Bounds on the charge gap of [7]dendralene in the Pariser–Parr–Pople model

The molecule is C₁₄H₁₆, with the SMILES C=CC(=C)C(=C)C(=C)C(=C)C(=C)C=C. Its 14 carbons, numbered in that order, have one π orbital each, and the 13 bonds are 1–2–3–4, 5–6, 7–8, 9–10, 11–12, 13–14, 3–5, 5–7, 7–9, 9–11 and 11–13. The Hamiltonian is H = −Σ tᵢⱼhᵢⱼ + U Σ nᵢ↑nᵢ↓ + Σ Vᵢⱼ(nᵢ − 1)(nⱼ − 1), where hᵢⱼ = Σσ (c†ᵢσ cⱼσ + h.c.) hops along a bond. The hopping tᵢⱼ is 2.2 eV on 2–3, 3–5, 5–7, 7–9, 9–11 and 11–13, and 2.6 eV on the other bonds, with U = 11.26 eV. The geometry is idealized as flat, with bonds of 1.4 Å and 120° angles; 1–2–3–5, 2–3–5–7, 3–5–7–9, 5–7–9–11, 7–9–11–13 and 9–11–13–14 are trans. The last sum has each pair of atoms once. At r Å apart, Vᵢⱼ is Ohno's form U/√(1 + (Ur/14.4)²) rounded to 0.01 eV, which at the shortest distances gives 7.59 eV at 1.40 Å, 5.25 eV at 2.425 Å and 4.68 eV at 2.80 Å.

E(N) is the lowest energy of this finite lattice model with N π electrons and any spin. We bound Δ = E(15) + E(13) − 2E(14), the model's ionization energy less its electron affinity.

Bounds are rounded outwards (lower ones down, upper ones up). Differences and percentages come from the printed numbers.

The Hückel levels are ±5.333, ±4.585, ±3.575, ±2.600, ±1.891, ±1.474 and ±1.268 eV, so 14 free electrons close a shell below a gap of 2.536 eV. Atom by atom, the frontier orbitals are (0.17, 0.08, −0.15, −0.32, 0.20, 0.42, −0.22, −0.45, 0.20, 0.42, −0.15, −0.32, 0.08, 0.17) at −1.268 eV and (0.17, −0.08, −0.15, 0.32, −0.20, 0.42, −0.22, 0.45, −0.20, 0.42, −0.15, 0.32, −0.08, 0.17) at 1.268 eV. The graph is bipartite, so particle–hole symmetry gives E(15) = E(13) + 11.26 eV.

energy | N = 13 | N = 14 | N = 15 | second difference
free electrons | −40.184 | −41.452 | −40.184 | 2.536
best determinant found (upper bounds) | −29.025 | −27.500 | −17.765 | 8.210
matrix-product state (upper bounds) | −30.991 | −29.811 | −19.731 | 8.900

To prove Δ > 0, lower bounds on E(13) and E(15) must add up to more than 2×(−29.811) = −59.622 eV. For each N we minimize ⟨H⟩ over moments for which ⟨A†B⟩ is a positive semidefinite matrix and ⟨A†(Σnᵢ − N)⟩ = 0, averaging over the symmetry (1↔14, 2↔13, 3↔11, 4↔12, 5↔9, 6↔10), and verify the dual solution in interval arithmetic. For N = 13 and 15 every multiplet has a member with total Sᶻ = ½, so that is fixed too. Rung 0 draws A and B from 1, cᵢσ, nᵢ, nᵢ↑nᵢ↓, cᵢ↑cᵢ↓ and the spins Sᵢ, and each later rung adds a family, all together with adjoints, spin-rotated images and i ↔ j.

rung | added | most moments | seconds | E(13) ≥ | E(14) ≥ | E(15) ≥ | Δ ≥ | Δ ≤
0 | – | 643 | 1.0 | −42.166 | −41.452 | −30.906 | −13.450 | 32.182
1 | nᵢ↓cᵢ↑ on the 14 atoms | 925 | 1.7 | −36.763 | −34.071 | −25.503 | −2.644 | 17.420
2 | c†ᵢσ cⱼσ′ and cᵢσ cⱼσ′ on the 13 bonds | 2349 | 24 | −33.075 | −30.627 | −21.815 | 4.732 | 10.532
3 | Sᶻᵢcⱼ↑ + S⁻ᵢcⱼ↓ on the 13 bonds | 3229 | 37 | −32.578 | −30.329 | −21.318 | 5.726 | 9.936

Rung 2 is the first to prove Δ > 0. By the last, 14 electrons are favoured over both 13 and 15 for every chemical potential between −29.811 + 32.578 = 2.767 and −21.318 + 29.811 = 8.493 eV. From rung 2 on, the interaction provably widens the free gap of 2.536 eV. The last brackets on the three energies are 1.587, 0.518 and 1.587 eV wide, which makes that on Δ 4.210 eV wide, or 47% of the trial states' |Δ|.

Rung 2 gives these bounds when it is told less about the sector.

rung 2 with | E(13) ≥ | E(14) ≥ | E(15) ≥ | Δ ≥ | Δ ≤
no condition on Sᶻ | −33.444 | −30.627 | −22.184 | 3.994 | 10.532
only ⟨Σnᵢ⟩ = N | −33.444 | −30.627 | −22.184 | 3.994 | 10.532

These are some of the last rung's uncertified moments, with the symmetry-averaged trial states' in brackets.

moment | N = 13 | N = 14 | N = 15
⟨n₁⟩ | 0.868 (0.902) | 1.000 (1.000) | 1.133 (1.098)
⟨n₂⟩ | 0.997 (1.049) | 1.000 (1.000) | 1.003 (0.951)
⟨n₃⟩ | 0.958 (0.990) | 1.000 (1.000) | 1.042 (1.010)
⟨n₄⟩ | 0.882 (0.917) | 1.000 (1.000) | 1.118 (1.083)
⟨n₅⟩ | 0.991 (0.966) | 1.000 (1.000) | 1.009 (1.034)
⟨n₆⟩ | 0.863 (0.812) | 1.000 (1.000) | 1.137 (1.188)
⟨n₇⟩ | 0.989 (0.950) | 1.000 (1.000) | 1.011 (1.050)
Σ⟨nᵢ↑nᵢ↓⟩ | 2.039 (2.171) | 2.489 (2.478) | 3.039 (3.171)